Certified bond orders and spin densities of a C₁₁H₁₁ radical with one hexagon in the Hubbard model

The molecule is C₁₁H₁₁, with the SMILES [CH2]c1ccc(C=CC=C)cc1. Its 11 carbons, numbered in that order, have one π orbital each, and the 11 bonds are 1–2–…–9, 10–11, 2–11 and 5–10. The Hamiltonian is H = −t Σ hᵢⱼ + U Σ nᵢ↑nᵢ↓, where hᵢⱼ = Σσ (c†ᵢσ cⱼσ + h.c.) hops along a bond. Here t = 1 and U = 3, so energies are in units of t.

Consider the lowest state of this finite lattice model with 11 π electrons and total spin S = Sᶻ = 1/2, or the equal mixture if there are several. We bound its expectation values of 12 local operators X, such as h₈₉, Sᶻ₁, n₁↑n₁↓ and S₈·S₉. A bond's order is ⟨hᵢⱼ⟩/2.

Bounds are rounded outwards (lower ones down, upper ones up, after a tiny safety margin that can shift even round values). Ratios and percentages come from the printed numbers.

The Hückel levels are ±2.206, ±1.732, ±1.338, ±1, ±0.587 and 0, so 11 free electrons leave an open shell, with one in the orbital at 0. Atom by atom, the frontier orbital is (0.67, 0, −0.33, 0, 0.33, 0, −0.33, 0, 0.33, 0, −0.33) at 0. A Lanczos vector of spin 1/2 over 213,444 determinants shows that the lowest doublet has ⟨H⟩ ≤ −7.5659, against −6.4812 for the best determinant found, a correlation energy of 1.0847. So that doublet's ⟨X⟩ lies between the least and greatest values over all moments that obey its ceiling on ⟨H⟩, make ⟨A†B⟩ a positive semidefinite matrix, and have ⟨A†Z⟩ = 0 for Z = Σnᵢ − 11 and the total Sᶻ − 1/2 and S⁺. They are also invariant under particle–hole conjugation and the symmetry (3↔11, 4↔10). A and B run over 1, cᵢσ, nᵢ, nᵢ↑nᵢ↓, cᵢ↑cᵢ↓ and the spins Sᵢ and the families below, together with adjoints, spin-rotated images and i ↔ j.

level | added | moments | ⟨H⟩ ≥ | room under the ceiling | room/correlation energy | seconds for all X
1 | nᵢ↓cᵢ↑ on the 11 atoms | 443 | −8.2938 | 0.7279 | 67% | 6.8
2 | Sᶻᵢcⱼ↑ + S⁻ᵢcⱼ↓ on the 11 bonds | 833 | −7.8903 | 0.3244 | 30% | 23
3 | Sᶻᵢcₖ↑ + S⁻ᵢcₖ↓ on the 13 pairs i, k two bonds apart | 1538 | −7.7740 | 0.2081 | 19% | 100
4 | stationarity conditions, ⟨[H, A†B]⟩ = 0, true of any eigenstate, for A and B of the form cᵢ↑ or nᵢ↓cᵢ↑ | 1644 | −7.7732 | 0.2073 | 19% | 160

Each end of each interval on ⟨X⟩ has its own verified certificate.

X | free electrons | level 1 | level 2 | level 3 | level 4 | symmetry-averaged trial state
h₁₂ | 1.351 | [−0.19, 1.90] | [0.17, 1.73] | [0.339, 1.622] | [0.478, 1.527] | 1.028
h₂₃ | 0.996 | [0.20, 1.39] | [0.44, 1.31] | [0.534, 1.251] | [0.617, 1.199] | 0.961
h₃₄ | 1.494 | [0.37, 1.77] | [0.72, 1.65] | [0.880, 1.592] | [0.921, 1.538] | 1.250
h₅₆ | 0.996 | [−0.21, 1.78] | [0.15, 1.57] | [0.289, 1.441] | [0.414, 1.324] | 0.807
h₈₉ | 1.706 | [−0.06, 1.98] | [0.44, 1.89] | [0.682, 1.832] | [0.786, 1.788] | 1.440
h₈₉ − h₅₆ | 0.710 | [−1.32, 1.83] | [−0.77, 1.46] | [−0.493, 1.316] | [−0.336, 1.182] | 0.633
Sᶻ₁ | 0.222 | [−0.25, 0.51] | [−0.24, 0.50] | [−0.207, 0.486] | [−0.187, 0.460] | 0.330
Sᶻ₂ | 0.000 | [−0.24, 0.41] | [−0.23, 0.29] | [−0.220, 0.227] | [−0.206, 0.170] | −0.076
n₁↑n₁↓ | 0.201 | [−0.01, 0.34] | [0.00, 0.22] | [0.010, 0.178] | [0.027, 0.169] | 0.074
n₂↑n₂↓ | 0.250 | [0.02, 0.38] | [0.06, 0.27] | [0.078, 0.243] | [0.087, 0.241] | 0.160
S₅·S₆ | −0.093 | [−0.71, 0.71] | [−0.53, 0.13] | [−0.443, 0.079] | [−0.418, 0.072] | −0.142
S₈·S₉ | −0.273 | [−0.74, 0.74] | [−0.67, −0.01] | [−0.640, −0.137] | [−0.566, −0.147] | −0.484

Level 3 proves that the interaction lowers ⟨n₁↑n₁↓⟩. No level proves that bond 8–9 has a higher order than 5–6, that the interaction lowers ⟨S₈·S₉⟩ or that the spin density on atom 2 is negative, as in the trial state. Subtracting level 4's intervals of h₈₉ and h₅₆ would give [−0.538, 1.374], 1.26 times as wide as bounding the difference itself. Stationarity narrows the intervals by 6% for S₅·S₆ up to 21% for h₅₆.

A worse trial state raises the ceiling. At level 3 the interval for h₅₆ then grows like this:

ceiling raised by | room | interval | width/√room
0 | 0.2081 | [0.289, 1.441] | 2.5
0.2 | 0.4081 | [0.046, 1.622] | 2.5
0.6 | 0.8081 | [−0.306, 1.825] | 2.4
3 | 3.2081 | [−1.482, 2.001] | 1.9

From the first row to the third, the width goes as the room to the power 0.45, near the ½ expected if the least energy at fixed ⟨X⟩ is quadratic in ⟨X⟩.